Ground state of a quantum graph with one independent loop and five Dirichlet ends

The wires are BC, FG, FI, GH, AO, EO of length 1; GO of length 2; AB, AD, CE, DE, DF, BO, CO of length 3. On each, the Hamiltonian is −d²/dx². At an end marked O, ψ = 0. At the vertices A to I, ψ is continuous and its outgoing slopes add up to zero. Bound the lowest level λ₁.

Bounds are rounded outwards (lower ones down, upper ones up), and the tabulated energies are rounded up. Gaps come from the printed bounds.

The total length is 29, and cutting FI or GH would isolate a part from O, so rearrangement onto an interval with one free end gives λ₁ ≥ π²/3364 ≥ 0.00293.

The torsion function w solves −w″ = 1. Its vertex values, named after the vertices, obey Σ(own − neighbour's)/ℓ = Σℓ/2, summed over a vertex's wires, of lengths ℓ:

10A − 2B − 2D = 21
−2A + 10B − 6C = 21
−6B + 10C − 2E = 21
−2A + 6D − 2E − 2F = 27
−2C − 2D + 10E = 21
−2D + 14F − 6G − 6I = 15
−2F + 5G − 2H = 4
−2G + 2H = 1
−2F + 2I = 1

So (A, B, C, D, E, F, G, H, I) = (1437, 1884, 1884, 2970, 1437, 3039, 2396, 2507, 3150)/222.

wire | ℓ | w, with x from the first end | maximum | ∫w | ∫w²
AB | 3 | 479/74 + 241x/111 − x²/2 | 8.830 at x = 241/111 | 24.69 | 204.5
AD | 3 | 479/74 + 422x/111 − x²/2 | 495/37 at D | 1185/37 | 354.2
BC | 1 | 314/37 + x/2 − x²/2 | 8.611 at x = 1/2 | 8.57 | 73.4
CE | 3 | 314/37 + 92x/111 − x²/2 | 8.830 at x = 92/111 | 24.69 | 204.5
DE | 3 | 495/37 − 89x/111 − x²/2 | 495/37 at D | 1185/37 | 354.2
DF | 3 | 495/37 + 178x/111 − x²/2 | 14.664 at x = 178/111 | 42.85 | 612.4
FG | 1 | 1013/74 − 266x/111 − x²/2 | 13.69 at F | 456/37 | 152.6
FI | 1 | 1013/74 + x − x²/2 | 525/37 at I | 14.02 | 196.7
GH | 1 | 1198/111 + x − x²/2 | 11.29 at H | 11.13 | 123.8
AO | 1 | 479/74 − 221x/37 − x²/2 | 6.473 at A | 3.32 | 14.5
BO | 3 | 314/37 − 295x/222 − x²/2 | 314/37 at B | 14.98 | 93.1
CO | 3 | 314/37 − 295x/222 − x²/2 | 314/37 at C | 14.98 | 93.1
EO | 1 | 479/74 − 221x/37 − x²/2 | 6.473 at E | 3.32 | 14.5
GO | 2 | 1198/111 − 488x/111 − x²/2 | 10.79 at G | 424/37 | 85.1

For a positive function, the least value of −w″/w is a lower bound (Barta), so λ₁ ≥ 1/max w ≥ 0.06819. As a trial state, w gives λ₁ ≤ ∫w/∫w² ≈ 250.4/2577, at most 0.09717.

Grounding one more vertex (ψ = 0 there) gives a lowest level of at most λ₂. The new torsion function peaks at 12.72 for A, 13.72 for B, 13.72 for C, 15/2 for D, 12.72 for E, 8.194 for F, 9.873 for G, 11.28 for H and 9.773 for I. With D grounded it has A = 7/2, B = 7, C = 7, E = 7/2, F = 7, G = 19/3, H = 41/6, I = 15/2 and peaks at I, so Barta gives λ₂ ≥ 0.133.

With more digits, the energy of w is 250.3851/2576.777 ≈ 0.09717, and its variance is 29/2576.777 − 0.09717² ≈ 0.0018124. Temple's bound is 0.09717 − 0.0018124/(0.133 − 0.09717), so λ₁ ≥ 0.04658, no better than Barta's 0.06819. Each further step solves −v″ = w and replaces w by v. The table gives its energy and variance, and Temple's bound both with λ₂ ≥ 0.133 and with λ₂ ≥ 0.177, which an exact count of levels proves.

step | upper | variance | lower, with 0.133 | with 0.177 | smaller gap/upper | time so far
1 | 0.09717 | 0.0018124 | 0.04658 | 0.07446 | 23% | <1 ms
2 | 0.092124 | 0.0001442 | 0.08859 | 0.09042 | 1.8% | 3 ms
3 | 0.090945 | 3.6×10⁻⁵ | 0.09008 | 0.09052 | 0.47% | 5 ms
4 | 0.090641 | 9.3×10⁻⁶ | 0.09042 | 0.09053 | 0.12% | 7 ms

With the bound on λ₂ at 1.95 times the last energy, this converges slowly. On a wire of length ℓ, a solution of energy k² is fixed by its end values, which allows an exact count. The number of levels below k² is Σ⌊kℓ/π⌋ plus the number of negative Gaussian pivots of the vertex matrix with diagonal Σ cot kℓ and off-diagonals −1/sin kℓ.

Here every kℓ is below π, so only the pivots count.

k | pivots, A to I | count
0.3008 | 4.80, 4.46, 2.25, 1.98, 3.06, 6.14, 6.05, 1.34, 0.0015 | 0
0.3009 | 4.80, 4.46, 2.25, 1.97, 3.06, 6.14, 6.05, 1.34, −0.00018 | 1

The count alone gives 0.090480 ≤ λ₁ ≤ 0.090541. The iteration's best lower bound is sharper, so in all 0.09053 ≤ λ₁ ≤ 0.090541.